Temple's bound with a proved gap for a 10-site piece of the triangular lattice in the Hubbard model

The sites, with one orbital each, lie on a triangular grid:

 1           2
   3   4   5   6
     7   8
       9  10

The 15 nearest-neighbour bonds are 3–4–5–6, 7–8–9–10, 1–3, 2–5, 2–6, 3–7, 4–7, 4–8, 5–8, 7–9 and 8–10. The Hamiltonian is H = −t Σ hᵢⱼ + U Σ nᵢ↑nᵢ↓, where hᵢⱼ = Σσ (c†ᵢσ cⱼσ + h.c.) hops along a bond. Here t = −1 and U = 4, so energies are in units of |t|.

With three electrons and total spin 1/2, this finite lattice model has 330 multiplets, with energies E₀ ≤ E₁ ≤ …. We bound E₀ from both sides, using only products of the Hamiltonian with vectors.

Bounds are rounded outwards: lower ones (including Temple's ρ) down, and upper ones (the mean energies) up. Differences and percentages come from the printed numbers.

Temple's inequality says that a state with mean energy m and variance σ² gives E₀ ≥ m − σ²/(ρ − m), provided that m < ρ ≤ E₁. It follows from ⟨(H − E₀)(H − ρ)⟩ ≥ 0. A Ritz value for E₁ is an upper bound, so it can't serve as ρ. But the repulsion is positive, so no level Eⱼ falls as U grows, and at U = 0 all are known. The one-electron levels are −2.0249, −1.7825, −1.5082, −1, −0.8725, −0.1612, 0.3857, 1.4670, 1.9568 and 3.5399. Listing their occupations from the lowest up, the free doublets begin:

level | occupations | energy
E₀ | 21 | −5.8323
E₁ | 12 | −5.5899
E₂ | 201 | −5.5580
E₃–E₄ | 111 | −5.3156
E₅ | 021 | −5.0732

The free E₁ gives ρ = −5.590, but at U = 4 the best trial state has m = −5.3725464, which is above it. So start from E₅ ≥ −5.074 and raise U in steps, with the start and the steps planned from the numerical low spectrum up to the final U. Eⱼ ≥ x means that at most j levels lie below x, so finding i of them in a window under x leaves at most j − i below the window, there and at all larger U. Residuals verify each value to 10⁻⁴ (<0.01 s in all, without the planning).

U | known | eigenvalues found below that | conclusion
0.85 | E₅ ≥ −5.074 | −5.0839 | E₄ ≥ −5.084
1.9 | E₄ ≥ −5.084 | −5.0896 | E₃ ≥ −5.090
2.2 | E₃ ≥ −5.090 | −5.0987 | E₂ ≥ −5.099
2.7 | E₂ ≥ −5.099 | −5.1064 | E₁ ≥ −5.107

So ρ = −5.107 is valid at U = 4, whereas such a chain from E₂ or E₃ is estimated to end near −5.57 or −5.36. The trial states are Lanczos vectors grown from the free ground doublet, which has Σ⟨nᵢ↑nᵢ↓⟩ = 0.00208 + 2×0.00086 + 0.02876 + 0.00155 + 0.06619 + 0.06876 + 0.07959 + 0.00090 + 0.01304 = 0.26259, and so m ≈ −5.8323 + 4×0.26259. The tridiagonal matrix begins with −4.78, 2.19, 1.31, 1.98, 1.59 on its diagonal and 1.76, 3.07, 3.67, 3.10 beside it. Lehmann's bound is Temple's for the vector of the same Krylov space that makes it highest. Widths are shares of the 0.592 that m gains in all.

Lanczos steps | m ≥ E₀ | σ² | ρ − m | Temple | width | Lehmann | width
0 | −4.781 | 3.10 | −0.326 | no bound | – | no bound | –
1 | −5.201 | 0.505 | 0.094 | −10.6 | 912% | −10.2 | 844%
2 | −5.2935 | 0.223 | 0.1865 | −6.49 | 202% | −6.14 | 143%
3 | −5.338 | 0.0860 | 0.231 | −5.72 | 65% | −5.58 | 41%
4 | −5.355 | 0.0506 | 0.248 | −5.56 | 35% | −5.46 | 18%
6 | −5.3678 | 0.0100 | 0.2608 | −5.407 | 6.6% | −5.387 | 3.2%
8 | −5.3710 | 0.00291 | 0.2640 | −5.383 | 2.0% | −5.3759 | 0.83%
10 | −5.3719 | 0.00130 | 0.2649 | −5.3769 | 0.84% | −5.3735 | 0.27%
12 | −5.37239 | 0.000332 | 0.26539 | −5.3737 | 0.22% | −5.37286 | 0.079%
15 | −5.372520 | 0.000072 | 0.265520 | −5.37280 | 0.047% | −5.372605 | 0.014%
20 | −5.3725464 | 0.0000029 | 0.2655464 | −5.372558 | 0.0020% | −5.372551 | 0.00078%

Taking E₀ ≈ −5.3725464, after four steps the upper bound is off by 0.018 and Temple's by 0.19. The inequality allows the admixed states to sit at ρ, 0.266 above E₀, while their typical excitation energy σ²/(m − E₀) is 0.0506/0.018 ≈ 2.8. The numerical E₁ ≈ −5.038 in place of ρ would narrow Temple's last bracket by a factor of 1.26. Temple's last bound is −5.372558, and Lehmann's best gives −5.372551 ≤ E₀ ≤ −5.3725464. This doublet is nondegenerate, with the next at least 0.2655464 higher.